⁷³Ni in the p3/2–f5/2–p1/2–g9/2 shell model with a Gaussian force

⁷³Ni is modelled as 17 neutrons outside an inert ⁵⁶Ni core, in the finite basis of the orbits 1p3/2, 0f5/2, 1p1/2 and 0g9/2 at ε = 0, 0.8, 1.1 and 3.5 MeV. They interact only through the force v exp(−r₁₂²/b²), for oscillator orbitals of length b, with v = −30 MeV in spin singlets and 0 MeV in triplets. Bound the ground-state energy E, the lowest of 2,293 levels.

Bounds are rounded outwards (lower ones down, upper ones up). Gaps come from the printed numbers.

Some diagonal elements of the interaction V, in MeV:
f5/2–f5/2, J = 0, 2, 4: −1.48, −0.60, −0.25
f5/2–p1/2, J = 2, 3: −0.71, −0.10
f5/2–g9/2, J = 2…7: −0.03, −0.15, −0.03, −0.38, −0.03, −1.42
p1/2–p1/2, J = 0: −0.92
p1/2–g9/2, J = 4, 5: −0.05, −0.56
g9/2–g9/2, J = 0, 2, 4, 6, 8: −1.67, −0.81, −0.41, −0.25, −0.19
Between J = 0 pairs in p3/2, f5/2, p1/2, g9/2, V ≈ [−1.84, −0.57, −1.30, −0.69; −0.57, −1.48, −0.40, −1.39; −1.30, −0.40, −0.92, −0.49; −0.69, −1.39, −0.49, −1.67].

Average over all determinants of (p3/2)⁴ (f5/2)⁶ (p1/2)² (g9/2)⁵. Pair counts times means of the unrounded V are 6·(−0.795) for p3/2–p3/2, 24·(−0.387) for p3/2–f5/2, 8·(−0.731) for p3/2–p1/2, 20·(−0.305) for p3/2–g9/2, 15·(−0.450) for f5/2–f5/2, 12·(−0.355) for f5/2–p1/2, 30·(−0.458) for f5/2–g9/2, 1·(−0.922) for p1/2–p1/2, 10·(−0.333) for p1/2–g9/2 and 10·(−0.352) for g9/2–g9/2. With Σε = 24.5, this centroid gives E ≤ −34.02.

H is the sum over 136 pairs of V + (ε₁ + ε₂)/16, whose lowest eigenvalues are at least −3.797 (J = 0⁺), −2.146 (J = 2⁺), −1.629 (J = 0⁺) and −1.154 (J = 7⁻). So E ≥ 136·(−3.797) ≥ −516.40. By Sasaki's bound one pair state holds at most (17 − 1)/2 = 8 pairs, so filling the multiplets gives E ≥ 8·(−3.797) + 40·(−2.146) + 8·(−1.629) + 80·(−1.154) ≥ −221.57.

Minimizing ⟨H⟩ over two-body density matrices that obey necessary conditions gives a lower bound. Coupled to good angular momentum, the matrix has 65 entries. D, Q and G require ⟨O†O⟩ ≥ 0 for O = aa, a†a† and a†a, and T1 and T2 require ⟨O†O + OO†⟩ ≥ 0 for a†a†a† and a†a†a, in blocks labelled by the rank and parity of O. Where a row's optimum clearly violates a block not yet imposed, one is named.
conditions | blocks, largest size | E ≥ | gap | violated eigenvalue | time
D | 13, 6 | −516.39 | 25834% | G(1⁺): −22 | 20 ms
DQ | 26, 6 | −58.79 | 1232% | G(1⁺): −0.97 | 50 ms
DG | 29, 9 | −37.32 | 77% | Q(0⁺): −0.12 | 80 ms
DQG | 42, 9 | −36.92 | 56% | T2(3/2⁺): −0.27 | 80 ms
+T1 | 63, 16 | −36.91 | 55% | T2(3/2⁺): −0.043 | 0.2 s
+T2 | 88, 50 | −36.85 | 52% | – | 0.8 s
From above, Hartree–Fock (0.2 s) gives −34.71 and diagonalization in the better parity sector (1,129 states, 0.2 s) gives −35.88. So −36.85 ≤ E ≤ −35.88 MeV, with the lower bound from the +T2 row, whose own certificate isn't printed. Gaps to that upper bound are shares of 1.86 MeV, the trial state's gain below the centroid.

In the trial state, the DQG certificate's squares make up its gap of 1.04 MeV (G 94%, Q 6%). Of its 16 G blocks, these matter most. Listed, from unrounded values, are the lowest eigenvalue at the DQ optimum, the MeV lost if the block is dropped, its squares' value in the trial state, and the main transitions in its leading square.
block | eigenvalue | loss | value | transitions
(1⁺) | −0.97 | 0.26 | 0.34 | 35% p3/2→p3/2, 20% g9/2→g9/2, 18% f5/2→p3/2
(2⁻) | −0.65 | 0.24 | 0.07 | 95% g9/2→f5/2, 5% f5/2→g9/2
(3⁻) | −0.65 | 0.045 | 0.03 | 59% g9/2→p3/2, 38% g9/2→f5/2
(3⁺) | −0.97 | 0.044 | 0.31 | 28% f5/2→p1/2, 20% f5/2→p3/2, 18% f5/2→f5/2
(4⁻) | −0.68 | 0.041 | 0.03 | 39% g9/2→p1/2, 33% g9/2→p3/2, 25% g9/2→f5/2
(5⁻) | −0.68 | 0.016 | 0.02 | 44% g9/2→f5/2, 36% g9/2→p1/2, 16% g9/2→p3/2

The orbits' occupations (uncertified), and the number of pairs in the fullest J = 0 state, with I the total spin:
optimum | p3/2 | f5/2 | p1/2 | g9/2 | pairs | ⟨I²⟩
DQ | 3.46 | 5.11 | 1.67 | 6.75 | 10.48 | −271.2
DQG | 3.96 | 5.85 | 1.97 | 5.21 | 1.93 | 0.04
+T1 | 3.96 | 5.85 | 1.97 | 5.21 | 1.92 | 0.02
+T2 | 3.96 | 5.86 | 1.97 | 5.20 | 1.92 | 0.1
Hartree–Fock | 4.00 | 6.00 | 2.00 | 5.00 | 1.00 | 22.0
diagonalization | 3.98 | 5.89 | 1.98 | 5.15 | 1.41 | 24.8
The +T2 optimum is still no state, as an odd number of nucleons has ⟨I²⟩ ≥ 3/4.

The lowest level of each of these spins, with the same H, has these two lower bounds and upper bound:
I | DQG | +T2 | E ≤
1/2 | −36.92 | −36.84 | −34.42
3/2 | −36.89 | −36.79 | −34.62
5/2 | −36.82 | −36.69 | −34.92
7/2 | −36.73 | −36.56 | −35.27
9/2 | −36.60 | −36.38 | −35.88
11/2 | −36.45 | −36.15 | −34.73
13/2 | −36.26 | −35.88 | −34.82
These figures can't order I = 1/2, 3/2, 5/2, 7/2, 11/2 or 13/2 against I = 9/2.